Ising model on the two-layer bcc(110) film, with J₁, J₁′, J₂ and Y

The infinite two-layer bcc(110) film consists of the integer points (x, y, z) with z = 0 or 1 and x + y + z even, with metric R² = x² + 2y² + 2z². Each site has a spin σ = ±1, and H = Σ J σᵢσⱼ + Σ Y σᵢσⱼσₖσₗ, counting each pair once, with couplings labelled by symmetry class. Y acts on every image of the tetrahedron (0,0,0), (1,1,0), (1,0,1), (0,1,1) (1 per site).

class | R² | example | pairs per site
1 | 3 | (0,0,0) to (1,1,0), Δz = 0 | 2
1′ | 3 | (0,0,0) to (1,0,1), Δz = ±1 | 1
2 | 4 | (0,0,0) to (0,1,1), Δz = ±1 | 1

Bound the ground-state energy per site, E₀, for (J₁, J₁′, J₂, Y) = (6, 2, 3, 2), (4, 3, 1, 1) and (−5, 5, 2, 3).

With spatial averages C = ⟨σᵢσⱼ⟩ and U = ⟨σᵢσⱼσₖσₗ⟩, the energy per site is E = 2J₁C₁ + J₁′C₁′ + J₂C₂ + YU. An inequality that holds in every state of a small cluster can be averaged over all the cluster's symmetry images. That makes it a linear constraint on these moments in any configuration, periodic or not. Below, a, b, c, … are the values on a cluster's sites, in order, and brackets give the classes of their pairs. Each step adds a constraint that the last optimum violates, and minimizes E again. The steps were picked from a wider search, with the final certificate known.

For (6, 2, 3, 2), E = 12C₁ + 2C₁′ + 3C₂ + 2U. Term by term, E ≥ −19 at the moments (C₁, C₁′, C₂, U) = (−1, −1, −1, −1).
On the triangle a (0,0,0), b (1,1,0), c (1,0,1) [ab in class 1; ac in 1′; bc in 2], ⟨(a+b+c)²⟩ = 3 + 2C₁ + 2C₁′ + 2C₂ ≥ 1, as the sum is odd, so L₁ = 1 + C₁ + C₁′ + C₂ ≥ 0. It was −2 at the last optimum; now linear programming gives E ≥ −15 at (−1, 1, −1, −1).
On the tetrahedron a (0,0,0), b (1,1,0), c (1,0,1), d (0,1,1) [ab, cd in 1; ac, bd in 1′; ad, bc in 2; abcd in U], ⟨(1−a)(1−b)(1−c)(1−d) + (1+a)(1+b)(1+c)(1+d)⟩ = 2 + 4C₁ + 4C₁′ + 4C₂ + 2U, so L₂ = 1 + 2C₁ + 2C₁′ + 2C₂ + U ≥ 0. It was −2; now E ≥ −12 at (−1, 1, 0, −1).
On the sites of L₁, (a+b−c)² ≥ 1 gives L₃ = 1 + C₁ − C₁′ − C₂ ≥ 0. It was −1; now E ≥ −11 at (−1, 1, −1, 1).
The certificate is E + 11 = 2L₂ + L₃ + 7(1 + C₁) + (1 − C₁′), in which no term is negative. From above, a search of periodic cells suggests σ = −1 only where y ≡ 0 mod 2 (4-site cell). Per cell 8 of 8, 0 of 4 and 4 of 4 pairs are antiparallel, which matches the optimum, so E₀ = −11.
Relative to the ordering energy (a uniformly random configuration’s energy minus this one’s), 11, the gap went 73%, 36%, 9.1%, 0, and dropping one constraint reopens it to 36% (L₂) or 9.1% (L₃). For general couplings the multipliers are Y on L₂, 2Y − J₂ on L₃, 2J₁ + J₂ − 4Y on (1 + C₁) and J₂ − J₁′ on (1 − C₁′). Varying Y alone, the proof holds for 3/2 ≤ Y ≤ 15/4.

For (4, 3, 1, 1), E = 8C₁ + 3C₁′ + C₂ + U. With L₁ to L₃, E ≥ −9 at (−1, −1, 1, 1).
The certificate is E + 9 = L₂ + 6(1 + C₁) + (1 + C₁′) + (1 − C₂). Take σ = −1 only where x ≡ 0 mod 2 (4-site cell). Per cell 8 of 8, 4 of 4 and 0 of 4 pairs are antiparallel, which matches the optimum, so E₀ = −9.
Relative to the ordering energy, 9, dropping one constraint reopens the gap to 22% (L₂). As U = 1 + L₂ − 2(1 + C₁) − 2(1 + C₁′) + 2(1 − C₂), and U ≤ 1 always, any configuration within ε of E₀ has 1 − 2ε ≤ U ≤ 1.

For (−5, 5, 2, 3), E = −10C₁ + 5C₁′ + 2C₂ + 3U. With L₁ to L₃, E ≥ −18 at (1, −1, 0, −1).
On the sites of L₂, ⟨(1−a)(1+b)(1−c)(1+d) + (1+a)(1−b)(1+c)(1−d)⟩ = 2 − 4C₁ + 4C₁′ − 4C₂ + 2U, so L₄ = 1 − 2C₁ + 2C₁′ − 2C₂ + U ≥ 0. It was −4; now E ≥ −15 at (1, 0, −1, −1).
On the sites of L₁, (b+c−a)² ≥ 1 gives L₅ = 1 − C₁ − C₁′ + C₂ ≥ 0. It was −1; now E ≥ −14 at (1, −1, −1, 1).
The certificate is E + 14 = (7/4)L₂ + (5/4)L₄ + L₅ + 10(1 − C₁). Take σ = −1 only where z ≡ 1 mod 2 (2-site cell). Per cell 0 of 4, 2 of 2 and 2 of 2 pairs are antiparallel, which matches the optimum, so E₀ = −14.
Relative to the ordering energy, 14, the gap went 29%, 7.1%, 0, and dropping one constraint reopens it to 29% (L₄) or 7.1% (L₅). Dropping just L₂ costs nothing. For general couplings the multipliers are (J₁′ + J₂)/4 on L₂, (4Y − J₁′ − J₂)/4 on L₄, 2Y − J₁′ on L₅ and 2J₁′ + J₂ − 2J₁ − 4Y on (1 − C₁). Varying Y alone, the proof holds for 5/2 ≤ Y ≤ 11/2.

The searches whose results were kept took 0.03 s, with candidate clusters and inequalities already listed.